Is there a complete gap above band 1 of a centred rectangular lattice with plane group c2mm?

An atom in the infinite continuum has H = −∇² + V with

V = −2.5 cos x cos y + 1.5 cos 2y.

The coordinates are the phases bᵢ·r of the conventional cell's reciprocal basis, so ∇² = ∂x² + 2∂y², with energies in units of ħ²b₁²/2m. Reciprocal vectors G = (h, j) have integer entries with h + j even, and |G|² = h² + 2j². Bound Δ = min E₂(k) − max E₁(k), over the whole Brillouin zone of the primitive cell.

Bounds are rounded outwards (lower ones down, upper ones up), and squared distances are rounded up. Percentages and bounds on Δ come from the printed numbers, unless marked “before rounding” or “by slope”.

Term by term V ≥ −(2.5×1 + 1.5×1) = −4, and subdividing the cell proves V ≥ v = −2.03.

Symmetry and time reversal leave 1/4 of the zone, a quadrilateral with corners Γ = (0, 0), (1, 0), (1, 1/4) and (0, 3/4), where |k|² ≤ 9/8. Plane waves up to a cutoff give upper bounds. On the rest H(k) ≥ d(G) = (|G| − |k|max)² − 2.03. If every d exceeds 2.2, subtracting Σ V|G⟩⟨G|V/(d − 2.2) over them (Schur) gives a lower matrix, whose levels below 2.2 are lower bounds at every k. Where a coarse search puts the edges, the two matrices give:

G² up to | waves | least d | E₁ at (1, 0) | E₂ at (1/2, 1/2)
8 | 9 | (√11 − 1.06)² − 2.03 ≈ 3.1 | [−0.715, 0.277] | [0.625, 0.780]
19 | 23 | (√24 − 1.06)² − 2.03 ≈ 12.7 | [0.21635, 0.21720] | [0.7390, 0.7409]
44 | 51 | (√48 − 1.06)² − 2.03 ≈ 32.4 | [0.216704, 0.216715] | [0.739611, 0.739629]

With 51 waves, the symmetry points and corners show that Δ ≤ 0.74 − 0.216 = 0.524:

k | levels for V = 0 | E₁ | E₂
Γ | 0, 3 (×4) | [−0.468, −0.467] | [2.058, 2.059]
(1/2, 1/2) | 3/4 (×2) | [−0.091, −0.090] | [0.739, 0.740]
(1, 0) | 1 (×2) | [0.216, 0.217] | [0.751, 0.752]
(1, 1/4) | 9/8 (×3) | [0.131, 0.132] | [0.865, 0.866]

In between, use that H(k) − |k|² is affine in k. Cut the domain into six cells and freeze the lowest state of each centre. Its energy is at least E₁ and convex in k, so the corners prove E₁ ≤ 0.391:

corners | top Ritz value there
Γ, (1/2, 0), (1/2, 1/8) | −0.452, −0.241, −0.216
Γ, (1/2, 1/8), (1/2, 1/2) | −0.407, −0.221, 0.138
Γ, (1/2, 1/2), (0, 3/4) | −0.284, 0.066, 0.348
(1/2, 0), (1, 0), (1/2, 1/8) | −0.232, 0.391, −0.214
(1/2, 1/8), (1, 0), (1, 1/4) | −0.108, 0.329, 0.313
(1/2, 1/8), (1, 1/4), (1/2, 1/2) | −0.089, 0.301, −0.026

For E₂, cut the domain afresh, and in each cell add to the lower matrix a large multiple of the projector on the centre's lowest state. That has rank one, so the least eigenvalue μ is still at most E₂. For any point c, μ − |k − c|² is concave in k, so its least value at the corners bounds the whole cell. With rounded entries this gives E₂ ≥ 0.555, as the worst cell keeps the better bound that the same test gave on a larger cell, from which it was cut:

corners | μ there | c | squared distance to c | least difference | bound kept from a larger cell
Γ, (1/2, 1/8), (1/4, 1/4) | 2.050, 1.211, 1.279 | (0.47, 0.14) | 0.261, 0.002, 0.073 | 1.206 | –
Γ, (1/2, 1/2), (0, 3/4) | 1.933, 0.590, 0.846 | (0.42, 0.54) | 0.760, 0.010, 0.265 | 0.580 | –
Γ, (1, 0), (1/2, 1/8) | 2.056, 0.551, 1.212 | (1, 0) | 1.000, 0, 0.282 | 0.551 | 0.555 on Γ, (1, 0), (1, 1/4)
(1/4, 1/4), (1/2, 1/8), (1/2, 1/2) | 1.269, 1.200, 0.600 | (1/2, 1/2) | 0.188, 0.282, 0 | 0.600 | –
(1/2, 1/8), (1, 0), (1, 1/4) | 1.153, 0.664, 0.727 | (1, 0.06) | 0.259, 0.008, 0.073 | 0.654 | –
(1/2, 1/8), (1, 1/4), (1/2, 1/2) | 1.087, 0.705, 0.699 | (0.75, 0.38) | 0.193, 0.097, 0.092 | 0.607 | –

Conversely, E₁ ≥ 0.216704 at (1, 0) and E₂ ≤ 0.739629 at (1/2, 1/2), so Δ ≤ 0.522925. The slack is the distance to that, as a share of its size. Now bisect the worst cell repeatedly, each half keeping its parent's bound if that is better. Here the corner values and distances aren't rounded. For comparison, the last column uses only that √(E + 2.03) has slope at most 1 in k, with at least as many cells.

cells | max E₁ ≤ | min E₂ ≥ | Δ ≥ | slack | time | Δ ≥, by slope
2 + 2 | 0.472 | 0.312 | −0.160 | 131% | 9 ms | −3.161
6 + 6 | 0.391 | 0.555 | 0.164 | 69% | 35 ms | −1.605
24 + 24 | 0.239 | 0.686 | 0.447 | 15% | 0.2 s | −0.460
100 + 100 | 0.216715 | 0.739573 | 0.522858 | 0.013% | 0.7 s | 0.208

So 0.522858 ≤ Δ ≤ 0.522925, and the gap is complete. Before rounding, the cutoff's uncertainty in the two levels behind the upper bound makes up 41% of this interval. Discarding the cells whose bounds rule them out puts the maximum within 0.045 of (1, 0) and the minimum within 0.094 of (1/2, 1/2), up to symmetry, so the gap is indirect.

The same proof at other depths gives:

V scaled by | max E₁ | min E₂ | Δ
0.25 | [0.926, 0.928] | [0.858, 0.860] | [−0.070, −0.066]
0.5 | [0.714, 0.715] | [0.882, 0.884] | [0.167, 0.170]
0.75 | [0.476, 0.477] | [0.837, 0.839] | [0.360, 0.363]
1 | [0.216704, 0.216715] | [0.739573, 0.739629] | [0.522858, 0.522925]

The gap opens between 0.25 and 0.5 times this depth.